Delsarte–Yudin bounds for 88 axes on ℝP⁵ with the Gaussian core exp(−8r²)

N = 88 undirected axes in ℝ⁶ act as classical particles. Two at an angle θ have the distance r = sin θ. The energy E sums exp(−8r²) over all 3828 pairs, and E₀ is its minimum.

Bounds are rounded outwards (lower ones down, upper ones up). Gaps come from the printed bounds, and shares of the gap are rounded so that they add up.

With t = cos²θ, a pair has f(t) = exp(8t − 8). The zonal polynomials of ℝP⁵ are P₁ = (6t − 1)/5, P₂ = (80t² − 48t + 3)/35, P₃ = (112t³ − 120t² + 30t − 1)/21, P₄ = (2304t⁴ − 3584t³ + 1680t² − 240t + 5)/165, … By the addition theorem, each structure factor S_k = 1 + (1/44) Σ_pairs P_k(t) is a sum of squares. For h = Σ c_k P_k,
E = 3872 c₀ − 44 h(1) + Σ_pairs (f − h) + 44 Σ_(k≥1) c_k S_k,
so E₀ ≥ 3872 c₀ − 44 h(1) if h ≤ f and c₁, c₂, … ≥ 0.

Where should h touch f? The uniform moments are ⟨t^j⟩ = 1/6, 1/16, 1/32, 7/384, … If S₁ to S_m vanished, a particle's 87 partners would have Σ t^j = 88⟨t^j⟩ − 1 = 41/3, 9/2, 7/4, 29/48, … up to j = m. Rule m, the Gauss or Radau quadrature for these sums, puts w partners at each root t of a polynomial. As f's derivatives are nonnegative, its Hermite interpolant there is an h ≤ f. Each has c_k ≥ 0, and proves E₀ ≥ 44 Σ w f. The last column is the rule's own 1 + Σ w P_(m+1)(t), which no real configuration can make negative. All entries are calculated from the unrounded t and w.
m | polynomial | t (w) | f(t) | lower bound | S_(m+1)
1 | 261t − 41 | 0.157 (87) | 0.001179 | 4.51 | −5.4
2 | t(82t − 27) | 0 (45.49), 0.329 (41.51) | 0.0003355, 0.004673 | 9.20 | −1.4
3 | 670t² − 297t + 12 | 0.045 (59.39), 0.398 (27.61) | 0.0004807, 0.008120 | 11.119 | 1.3
At m = 4, the rule has a root outside (0, 1). Rule 3 has S₅ = 2.3, S₆ = −0.65, S₇ = 1.8, S₈ = 0.96, S₉ = 1.0.

For an explicit h of degree 3, round the nodes to 0.05, 0.05, 0.4, 0.4 (doubled where h is tangent). Calculated unrounded and shown to 6 decimals, f's divided differences are
order 0: 0.0005, 0.0005, 0.00823, 0.00823
order 1: 0.004004, 0.022084, 0.065838
order 2: 0.051657, 0.125012
order 3: 0.209585
h = 0.0005 + 0.004004(t − 0.05) + 0.051657(t − 0.05)² + 0.209585(t − 0.05)²(t − 0.4)
= 0.00022 + 0.007745t − 0.053135t² + 0.209585t³
= 0.004739 + 0.045382 P₁ + 0.074996 P₂ + 0.039297 P₃.
Here f − h = (t − 0.05)²(t − 0.4)² f⁽⁴⁾(ξ)/24 ≥ 0, h(1) = 0.1644 and E₀ ≥ 11.11.

Rule 3 violates S₆ ≥ 0. Linear programs go further, with h ≤ f proved in interval arithmetic.
degree | k > 3 held at S_k ≈ 0 | nearest shells t (w) with w ≥ 0.01, uncertified | lower bound | next S_k ≤ −0.002 (k ≤ 16) | seconds
6 | 6 | 0 (17.04), 0.071 (43.88), 0.405 (26.07) | 11.233 | – | 0.06

The best of 1000 numerical descents has, numerically, 88 inequivalent sites, with t from 0 to 0.523. Its verified energy gives 11.233 ≤ E₀ ≤ 11.671. Relative to the upper bound, the gap is 61% at degree 1, 21% at 2, 4.7% at 3 and 3.8% at 6.

Of the remaining gap of 0.438, Σ (f − h) supplies 62.7% (all shares are uncertified, and from unrounded values). Here the trial's pairs are assigned to the relaxed optimum's nearest shell in t:
r | partners, relaxed | partners, trial | share of gap
0.771 | 26.1 | 25.18 | 47.5%
0.964 | 43.9 | 32.23 | 13.6%
1.000 | 17.0 | 29.59 | 1.6%
The S_k supply 37.3%. Forbidding P_k at degree 6 adds the last column to the relative gap. A 0 means zero within the solvers' tolerance.
k | c_k | relaxed S_k | trial S_k | share of gap | loss
1 | 0.0460 | 0 | 0.00045 | 0.2% | 82%
2 | 0.0761 | 0 | 0.0023 | 1.8% | 55%
3 | 0.0403 | 0 | 0.017 | 6.9% | 15%
4 | 0 | 1.4 | 1.6 | 0% | 0
5 | 0 | 2.0 | 1.3 | 0% | 0
6 | 0.00455 | 0 | 0.62 | 28.4% | 0.98%

No slack term can exceed the gap, so a ground state has every r ≥ 0.26 (by interval bounds on the last f − h; the trial's least is 0.691) and S₁ ≤ 0.438/(44c₁) ≤ 0.22.